H₄³⁺ as an even chain: a lower bound from the local energy of a combination of Slater functions

An electron moves around these fixed nuclei, with positions (x, y, z) in bohr:
  1: charge 1 at (0, 0, −5.4)
  2: charge 1 at (0, 0, −1.8)
  3: charge 1 at (0, 0, 1.8)
  4: charge 1 at (0, 0, 5.4)
E is the ground-state energy. In atomic units, without the constant repulsion between the nuclei, H = −∇²/2 + V, where V is the sum over the nuclei of −(charge)/(distance from the nucleus). Write Δ for ∇².
A variational calculation with many Gaussians gives E ≈ −1.2431 (computed). The task is to prove a lower bound without a basis set.

Terms that are alike share a coefficient, and are written as sums:
  Σ is over all the nuclei
  Σ_A is over nuclei 1 and 4
  Σ_B is over nuclei 2 and 3
  Σ_K is over the pairs (1, 2) and (4, 3), 3.6 apart
  Σ_L is over the pair (2, 3), 3.6 apart
Inside a sum, a is the electron's distance from the first nucleus and b from the second. So |∇a| = 1 and Δa = 2/a, and c = ∇a·∇b is the cosine of the angle between the directions to the two nuclei. Also r² = x² + y² + z².

For a positive function P, which may have cusps but no kink across a surface, the local energy of φ = P is
  W = Hφ/φ = V − ΔP/(2P).
For any state ψ, integration by parts gives ⟨ψ|H − W|ψ⟩ = ∫|∇ψ − ψ∇φ/φ|²/2 ≥ 0, so E ≥ inf W (Barta's inequality). If P is a linear combination of fixed functions, W ≥ a given bound is one linear constraint on the coefficients for each point, so the best bound comes from linear programs, and needs no integrals. Only a few constraints are active. Adding a multiple of f to P changes W at the rate ((V − W)f − Δf/2)/P. The sum of these rates, weighted by the active constraints' Lagrange multipliers, is the rate at which the best bound starts to change, so it gives the coefficient's sign. The exception is an f that outgrows P far away, as a negative coefficient would then make P negative. Limits are for ε → 0⁺. Where W diverges, the constraint is that its leading coefficient is not negative, and the rates are those of that coefficient. The rates use the printed coefficients. Multipliers and optimized values are only computed. The multipliers add up to 1, apart from those where W diverges, and negligible ones are left out. “Proved” means that P > 0 and W ≥ the bound were verified for all configurations by interval arithmetic on boxes, with 1/r as a coordinate far away, and with each pole bounded through its coefficient. Proved bounds are rounded down, and the gaps and their percentages come from the bounds and E as printed.

Far away, W tends to −k²/2 if P falls off as exp(−kr), so the bound can only approach E if k ≤ √(−2E) ≈ 1.58. Start with equal orbitals on all the nuclei, P = Σ(exp(−1.3a)). At a nucleus, W has a pole with coefficient 1.3/P minus the charge. For one nucleus of each kind:
  nucleus 1: P ≈ 1.009, coefficient 0.288
  nucleus 2: P ≈ 1.019, coefficient 0.276
No pole is negative, and E ≥ −1.61 is proved, which leaves a gap of 0.37 to the computed E. W is lowest at (0, 0, 0), 1.8 from nuclei 2 and 3, which is constraint (1).

Each new term comes from a scan of simple ones, with exponents and constants sized from the variational calculation. Every candidate in turn is added, with all the coefficients roughly optimized, and is set aside if that fails or makes them very large. One of the rest is picked by how close its bound comes to the computed E, with a penalty for a long formula. The other candidates shown are sampled afterwards, favouring those that gain, but leaving out any that beat it or nearly tie. Pairs of the candidates shown are tried too, though some may be skipped. A pair is kept only if it looks clearly better than those tried that include the term picked and have no tiny coefficient. The search also tries dropping a term that it added earlier. These tries are reported only when they are adopted.

Round 1. About 70 candidates are tried for a term βf, including these:
  f = Σ_L(exp(−0.26a − 1.04b) + exp(−1.04a − 0.26b)), Δf = Σ_L((−0.52/a − 2.08/b + 0.0676(17 + 8c)) exp(−0.26a − 1.04b) + (−2.08/a − 0.52/b + 0.0676(17 + 8c)) exp(−1.04a − 0.26b)).
  f = Σ_A(exp(−2a)), Δf = Σ_A((4 − 4/a) exp(−2a)).
  f = Σ_L((a + b) exp(−0.65a − 0.65b)), Δf = Σ_L((2/a − 1.3(a + b)/a + 2/b − 1.3(a + b)/b − 2.6(1 + c) + 0.845(1 + c)(a + b)) exp(−0.65a − 0.65b)). It outgrows P far away, so β ≥ 0.
  f = Σ_B(a² exp(−2a)), Δf = Σ_B((6 − 12a + 4a²) exp(−2a)).
  f = Σ_A(exp(−1.3a)/(5 + a)), Δf = Σ_A((−2.6/(a(5 + a)) + 1.69/(5 + a) − 2/(a(5 + a)²) + 2.6/(5 + a)² + 2/(5 + a)³) exp(−1.3a)).
  f = Σ_B(a exp(−1.3a)), Δf = Σ_B((2/a − 5.2 + 1.69a) exp(−1.3a)). It outgrows P far away, so on its own it needs β ≥ 0.
  f = Σ_K(exp(−0.65a − 0.65b)), Δf = Σ_K((−1.3/a − 1.3/b + 0.845(1 + c)) exp(−0.65a − 0.65b)).
With all the coefficients optimized again:
  f | rate at (1) | best β | bound
  Σ_L(exp(−0.26a − 1.04b) + exp(−1.04a − 0.26b)) | 0.54 | 0.15 | −1.54
  Σ_A(exp(−2a)) | −0.00032 | no gain (meaning under about 1% of what is left to gain)
  Σ_L((a + b) exp(−0.65a − 0.65b)) | 0.96 | 1.3 | −1.53
  Σ_B(a² exp(−2a)) | 0.49 | 0.58 | −1.45
  Σ_A(exp(−1.3a)/(5 + a)) | −0.00052 | no gain
  Σ_B(a exp(−1.3a)) | 0.75 | 0.27 | −1.47
  Σ_K(exp(−0.65a − 0.65b)) | −0.023 | no gain
Some of their pairs, including the one that looked best, as βf + γg:
  f | g | best β, γ | bound
  Σ_B(a² exp(−2a)) | Σ_A(exp(−1.3a)/(5 + a)) | 0.56, −2.9 | −1.43
  Σ_A(exp(−1.3a)/(5 + a)) | Σ_K(exp(−0.65a − 0.65b)) | −3.0, −0.18 | −1.60
  Σ_A(exp(−2a)) | Σ_B(a exp(−1.3a)) | −0.28, 0.27 | −1.47
  Σ_L(exp(−0.26a − 1.04b) + exp(−1.04a − 0.26b)) | Σ_K(exp(−0.65a − 0.65b)) | 4.4, 5.2 | −1.30
Keep Σ_L(exp(−0.26a − 1.04b) + exp(−1.04a − 0.26b)) and Σ_K(exp(−0.65a − 0.65b)), so that P = Σ(exp(−1.3a)) + β Σ_L(exp(−0.26a − 1.04b) + exp(−1.04a − 0.26b)) + γ Σ_K(exp(−0.65a − 0.65b)).
With γ = 5 and β = 4, E ≥ −1.301 is proved, which leaves a gap of 0.058.
At the optimum, the active constraint is:
  (1) (1.2, 0, 1.9), 1.2 from nucleus 3: multiplier 1

Round 2. About 70 candidates are tried for a term δf, including these:
  f = Σ_L(b exp(−1.3a) + a exp(−1.3b)), Δf = Σ_L((2/b − 2.6b/a + 1.69b − 2.6c) exp(−1.3a) + (2/a − 2.6a/b + 1.69a − 2.6c) exp(−1.3b)). It outgrows P far away, so δ ≥ 0.
  f = Σ_K((a² − b²) exp(−2a)), Δf = Σ_K((−12a + 4b²/a + 4a² − 4b² + 8bc) exp(−2a)).
  f = Σ_K((b − a) exp(−1.3b)), Δf = Σ_K((−2/a + 2/b − 2.6(b − a)/b + 2.6(c − 1) + 1.69(b − a)) exp(−1.3b)).
  f = Σ_L((a + b)² exp(−0.65a − 0.65b)), Δf = Σ_L((4(a + b)/a − 1.3(a + b)²/a + 4(a + b)/b − 1.3(a + b)²/b + 4(1 + c) − 5.2(1 + c)(a + b) + 0.845(1 + c)(a + b)²) exp(−0.65a − 0.65b)). It outgrows P far away, so δ ≥ 0.
  f = Σ_L(exp(−1.3b)/(1 + a) + exp(−1.3a)/(1 + b)), Δf = Σ_L((−2.6/(a(1 + b)) + 1.69/(1 + b) − 2/(b(1 + b)²) + 2.6c/(1 + b)² + 2/(1 + b)³) exp(−1.3a) + (−2.6/(b(1 + a)) + 1.69/(1 + a) − 2/(a(1 + a)²) + 2.6c/(1 + a)² + 2/(1 + a)³) exp(−1.3b)).
  f = Σ_K((a² − b²) exp(−4a)), Δf = Σ_K((−24a + 8b²/a + 16a² − 16b² + 16bc) exp(−4a)).
With all the coefficients optimized again:
  f | rate at (1) | best δ | bound
  Σ_L(b exp(−1.3a) + a exp(−1.3b)) | 0.086 | 0.72 | −1.278
  Σ_K((a² − b²) exp(−2a)) | −0.0045 | no gain
  Σ_K((b − a) exp(−1.3b)) | 0.090 | 0.12 | −1.283
  Σ_L((a + b)² exp(−0.65a − 0.65b)) | 0.11 | 0.044 | −1.296
  Σ_L(exp(−1.3b)/(1 + a) + exp(−1.3a)/(1 + b)) | −0.0048 | −3.1 | −1.279
  Σ_K((a² − b²) exp(−4a)) | −0.000025 | no gain
Keep Σ_L(b exp(−1.3a) + a exp(−1.3b)), so that P = Σ(exp(−1.3a)) + β Σ_L(exp(−0.26a − 1.04b) + exp(−1.04a − 0.26b)) + γ Σ_K(exp(−0.65a − 0.65b)) + δ Σ_L(b exp(−1.3a) + a exp(−1.3b)).
With δ = 0.7, γ = 5 and β = 13, E ≥ −1.28 is proved, which leaves a gap of 0.037.

Round 3. So far k = 1.3. Try other values in P = Σ(exp(−ka)) + β Σ_L(exp(−0.8ka − 0.2kb) + exp(−0.2ka − 0.8kb)) + γ Σ_K(exp(−0.5ka − 0.5kb)) + δ Σ_L(b exp(−ka) + a exp(−kb)), optimizing the coefficients for each:
  k = 1.1: −1.358
  k = 1.2: −1.266
  k = 1.3: −1.278
  k = 1.4: −1.337
  k = 1.5: set aside (meaning that the optimization failed, or made a coefficient far larger)
Keep k = 1.2, so that P = Σ(exp(−1.2a)) + β Σ_L(exp(−0.96a − 0.24b) + exp(−0.24a − 0.96b)) + γ Σ_K(exp(−0.6a − 0.6b)) + δ Σ_L(b exp(−1.2a) + a exp(−1.2b)).
With δ = 0.27, γ = 2.2 and β = 5.3, E ≥ −1.267 is proved, which leaves a gap of 0.024.
At the optimum, the active constraints are:
  (1) (0.6, 0, 1.8), 0.60 from nucleus 3: multiplier 0.65
  (2) (0.4, 0, 0), 1.8 from nuclei 2 and 3: multiplier 0.22
  (3) (0, 0, 3.8), 1.6 from nucleus 4: multiplier 0.13

Round 4. About 70 candidates are tried for a term ηf, including these:
  f = Σ_K(ab exp(−2a − 2b)), Δf = Σ_K((2a/b + 2b/a − 8a − 8b + 2c + 8ab − 4ac − 4bc + 8abc) exp(−2a − 2b)).
  f = z² exp(−1.2√(5 + r²))/(5 + r²), Δf = (2/(5 + r²) − 8.4z²/((5 + r²)√(5 + r²)) − 14z²/(5 + r²)² + 1.44r²z²/(5 + r²)² + 6r²z²/((5 + r²)²√(5 + r²)) + 8r²z²/(5 + r²)³) exp(−1.2√(5 + r²)).
  f = Σ_K(a² exp(−1.2b)), Δf = Σ_K((6 − 2.4a²/b + 1.44a² − 4.8ac) exp(−1.2b)). It outgrows P far away, so η ≥ 0.
  f = Σ_A(a exp(−1.2a)), Δf = Σ_A((2/a − 4.8 + 1.44a) exp(−1.2a)).
  f = Σ_L((a − b) exp(−1.2a) + (b − a) exp(−1.2b)), Δf = Σ_L((2/a − 2/b − 4.8 + 2.4b/a + 1.44a − 1.44b + 2.4c) exp(−1.2a) + (−2/a + 2/b − 4.8 + 2.4a/b − 1.44a + 1.44b + 2.4c) exp(−1.2b)).
With all the coefficients optimized again:
  f | rates at (1), (2), (3) | weighted sum | best η | bound
  Σ_K(ab exp(−2a − 2b)) | −0.000048, −0.000027, 0.0050 | 0.00061 | 15 | −1.2612
  z² exp(−1.2√(5 + r²))/(5 + r²) | −0.00032, −0.0082, −0.00043 | −0.0021 | −0.40 | −1.2651
  Σ_K(a² exp(−1.2b)) | −0.12, 0.32, −0.86 | −0.12 | no gain
  Σ_A(a exp(−1.2a)) | −0.023, −0.0053, 0.066 | −0.0075 | no gain
  Σ_L((a − b) exp(−1.2a) + (b − a) exp(−1.2b)) | −0.20, 0.32, 0.066 | −0.051 | −0.10 | −1.2635
Keep Σ_K(ab exp(−2a − 2b)), so that P = Σ(exp(−1.2a)) + β Σ_L(exp(−0.96a − 0.24b) + exp(−0.24a − 0.96b)) + γ Σ_K(exp(−0.6a − 0.6b)) + δ Σ_L(b exp(−1.2a) + a exp(−1.2b)) + η Σ_K(ab exp(−2a − 2b)).
With η = 15, δ = 0.29, γ = 1.7 and β = 5.53, E ≥ −1.2615 is proved, which leaves a gap of 0.018.
The search went further, but those steps are left out, as each gained little or was not proved.

In all, P = Σ(exp(−1.2a)) + 5.53 Σ_L(exp(−0.96a − 0.24b) + exp(−0.24a − 0.96b)) + 1.7 Σ_K(exp(−0.6a − 0.6b)) + 0.29 Σ_L(b exp(−1.2a) + a exp(−1.2b)) + 15 Σ_K(ab exp(−2a − 2b))
gives E ≥ −1.2615. The gap is 1.5% of the binding energy, −E.